Relaxation rate of a facilitated spin chain with a softened constraint

In equilibrium the sites of an infinite chain independently hold 0 or 1, with probabilities 1/5 and 4/5. Site i is redrawn at rate 1 if at least one of the sets {i − 1} and {i − 2, i + 1, i + 2} holds only 1's, and at rate 1/20 otherwise. Bound the generator's gap Δ.

All bounds are rounded outwards (lower ones down, upper ones up). The percentage width comes from the printed bounds, as does the percentage after “at least”, which is rounded down.

Minus the generator is H = Σhᵢ, where hᵢ = g(1 − average over site i), and the rate g depends on the context, which is written with a dot for that site. Comparison with independent sites gives Δ ≥ 1/20.

On 2 free sites (in parentheses) between fixed ones, the nonzero blocks of H are
00(00,01,10,11)00 (and 5 more with this spectrum): [[8,−4,−4,0], [−1,5,0,−4], [−1,0,81,−80], [0,−1,−20,21]]/100, characteristic polynomial x(20x − 1)(2000x² − 2200x + 181), eigenvalues 0, 1/20, 0.0896, 1.01
01(00,01,10,11)00 (and 5 more with this spectrum): [[84,−4,−80,0], [−1,81,0,−80], [−20,0,100,−80], [0,−20,−20,40]]/100, characteristic polynomial x(x − 1)(100x² − 205x + 86), eigenvalues 0, (41 − √305)/40, 1, (41 + √305)/40
01(00,01,10,11)11 (and 1 more with this spectrum): [[8,−4,−4,0], [−1,5,0,−4], [−1,0,5,−4], [0,−1,−1,2]]/5, eigenvalues 0, 1 (×2), 2
10(00,01,10,11)10 (and 1 more with this spectrum): [[8,−4,−4,0], [−1,81,0,−80], [−1,0,81,−80], [0,−20,−20,40]]/100, characteristic polynomial x(100x − 81)(100x² − 129x + 10), eigenvalues 0, 0.0828, 81/100, 1.21

On 3 free sites, the slowest blocks of H are
00(000,001,010,011,100,101,110,111)00 (and 2 more with this spectrum): [[12,−4,−4,0,−4,0,0,0], [−1,9,0,−4,0,−4,0,0], [−1,0,85,−80,0,0,−4,0], [0,−1,−20,25,0,0,0,−4], [−1,0,0,0,85,−4,−80,0], [0,−1,0,0,−1,82,0,−80], [0,0,−1,0,−20,0,101,−80], [0,0,0,−1,0,−20,−20,41]]/100, eigenvalues 0, 1/20, 0.0896, 0.129, 0.599, …
00(000,001,010,011,100,101,110,111)11: [[12,−4,−4,0,−4,0,0,0], [−1,9,0,−4,0,−4,0,0], [−1,0,85,−80,0,0,−4,0], [0,−1,−20,25,0,0,0,−4], [−1,0,0,0,161,−80,−80,0], [0,−1,0,0,−20,101,0,−80], [0,0,−1,0,−20,0,101,−80], [0,0,0,−1,0,−20,−20,41]]/100, eigenvalues 0, 1/20, 0.0896, 0.129, 1.00, …

A short certificate, checked exactly, is M = 0.55{h₁,h₂} + 0.45{h₂,h₃} + {h₁,h₃} + ΣᵢΣ_P aᵢ(P) g(P) Pᵢ ≥ 0, where h = Σg(P) P, with one projector P for each context:
context | g | a₁, a₂, a₃ | g − Σa
00·00, 00·01 | 1/20 | 0, −0.03, −0.1 | 0.18
00·10 | 1/20 | 0, −0.04, −0.09 | 0.18
00·11 | 1/20 | 0.01, −0.03, −0.11 | 0.18
01·00 | 1 | 0, 0.55, 0.27 | 0.18
01·01, 11·00 | 1 | 0, 0.4, 0.42 | 0.18
01·10 | 1 | −0.15, 0.7, 0.27 | 0.18
01·11 | 1 | 0.05, 0.4, 0.37 | 0.18
10·00 | 1/20 | 0.05, 0.6, −0.78 | 0.18
10·01 | 1/20 | 0.05, 1.2, −1.38 | 0.18
10·10 | 1/20 | 0.4, 1.4, −1.93 | 0.18
10·11 | 1 | 0.45, −0.6, 0.97 | 0.18
11·01 | 1 | 0, 0.31, 0.51 | 0.18
11·10 | 1 | −0.2, 0.27, 0.75 | 0.18
11·11 | 1 | 0.1, 0.6, 0.12 | 0.18
The anticommutators have total weight 1 at each distance up to 2, as in H², and farther terms commute and have products ≥ 0. So the translates of M add up to at most H² − 0.18H, and Δ ≥ 0.18.

Upper bounds. A test function Σₓe^(ikx)uₓ gives Δ ≤ f/S, its Dirichlet form over its variance, per site. Below, [w] is 1 where the string w occurs and 0 elsewhere. For u = [000] at k = 0, f sums probability × rate × |change|² over one direction of each move that contributes: 00(1→0)00 4/3125 × 1/100 × 9; 00(1→0)01 16/3125 × 1/100 × 4; 00(1→0)1 16/625 × 1/100 × 1; 10(1→0)00 16/3125 × 1/100 × 4; 10(1→0)01 64/3125 × 1/100 × 1; 1(1→0)00 16/625 × 1/5 × 1. S is the Fourier sum of the covariances at all distances, and both come from unrounded values. The best few distinct bounds from each length of string, with k the best multiple of π/2 or π/3 for each u:
u | mean | covariance at distance 0, 1, … | k | S | f | Δ ≤
[0] | 1/5 | 4/25 | 0 | 4/25 | 0.1452 | 0.908
[00] | 1/25 | 24/625, 4/625 | 0 | 32/625 | 3416/78125 | 427/500
[01] | 4/25 | 84/625, −16/625 | π | 116/625 | 0.1701 | 0.917
[000] | 1/125 | 124/15625, 24/15625, 4/15625 | 0 | 36/3125 | 477/78125 | 53/100
[101] | 16/125 | 0.112, −256/15625, 64/15625 | π | 0.1526 | 0.1404 | 0.921
[0000] | 1/625 | 0.00160, 0.000317, 24/390625, 4/390625 | 0 | 0.00238 | 0.00132 | 0.555
[00000] | 1/3125 | 0.000320, 0.0000639, 0.0000127, 2.46×10⁻⁶, … | 0 | 0.000479 | 0.000283 | 0.591
[000000] | 1/15625 | 0.0000640, 0.0000128, 2.56×10⁻⁶, 5.08×10⁻⁷, … | 0 | 0.0000959 | 0.0000604 | 0.630
Optimizing u on 2, 3, 7, 9 sites (2, 4, 64, 256 parameters, 0.3 s) gives Δ ≤ 0.793, 0.492, 0.4140, 0.4131 at k = 0.

Lower bounds. Let εₘ be the least nonzero level of m consecutive terms with the worst fixed boundary. Terms more than 2 apart commute, so their products are ≥ 0, and ‖h‖ ≤ 1. Squaring the block and adding its translates, as Knabe did, then gives Δ ≥ (mεₘ − 2²)/(m − 2), which no length below makes positive. More flexibly, a semidefinite program makes Σᵢⱼhᵢhⱼ/(m − |i − j|) − γΣhᵢ/m + Y⊗1 − 1⊗Y ≥ 0 on the block, where Y acts on the excited states of m − 1 terms, within each class of strings that they connect. Over all translates Y cancels and only distant products are missing, so H² ≥ γH and Δ ≥ γ.
m | largest matrix | εₘ ≥ | that boundary | unknowns in Y | γ | seconds
3 | 8 | 1/20 | 00…00 | 96 | 0.195 | 0.07
4 | 16 | 1/20 | 00…00 | 448 | 0.273 | 0.2
5 | 32 | 1/20 | 00…00 | 1920 | 0.349 | 3
6 | 64 | 1/20 | 00…00 | 7936 | 0.4101 | 86
7 | 128 | 0.049999 | 00…00 | – | not run | 0.1
8 | 256 | 0.049999 | 00…00 | – | not run | 0.5

What mattered at m = 5. Each version of that inequality is limited by a worst block state (uncertified), whose products at distance 0, 1, … add up to about the best γ, in units of its energy. With Y = 0 it has 100, ≈0, ≈0, ≈0, ≈0% of its energy on successive terms (averaged over degenerate states), whereas Y forces equal shares.
version | % of its energy in the leading contexts | products by distance | γ
Y = 0 | 00·11: 64, 00·01: 16, 00·10: 16, 00·00: 4 | 0.0500, ≈0, ≈0, ≈0, ≈0 | 0.0499
no products beyond distance 2 | 00·00: 97, 01·00: 2, 11·00: 1, the rest: <1 | 0.073, 0.046, 0.077 | 0.196
full | 00·00: 93, 11·00: 3, 01·00: 2, 00·01: 1, the rest: 1 | 0.107, 0.020, 0.074, 0.074, 0.074 | 0.349

So 0.4101 ≤ Δ ≤ 0.4131, a width of 0.73% of the upper bound. The level ε₈ ≤ 0.050001, with 100, ≈0, ≈0, ≈0, ≈0, ≈0, ≈0, ≈0% of its energy on successive terms (averaged over its degenerate states), lies at least 87% below Δ: the ends put it inside the bulk gap.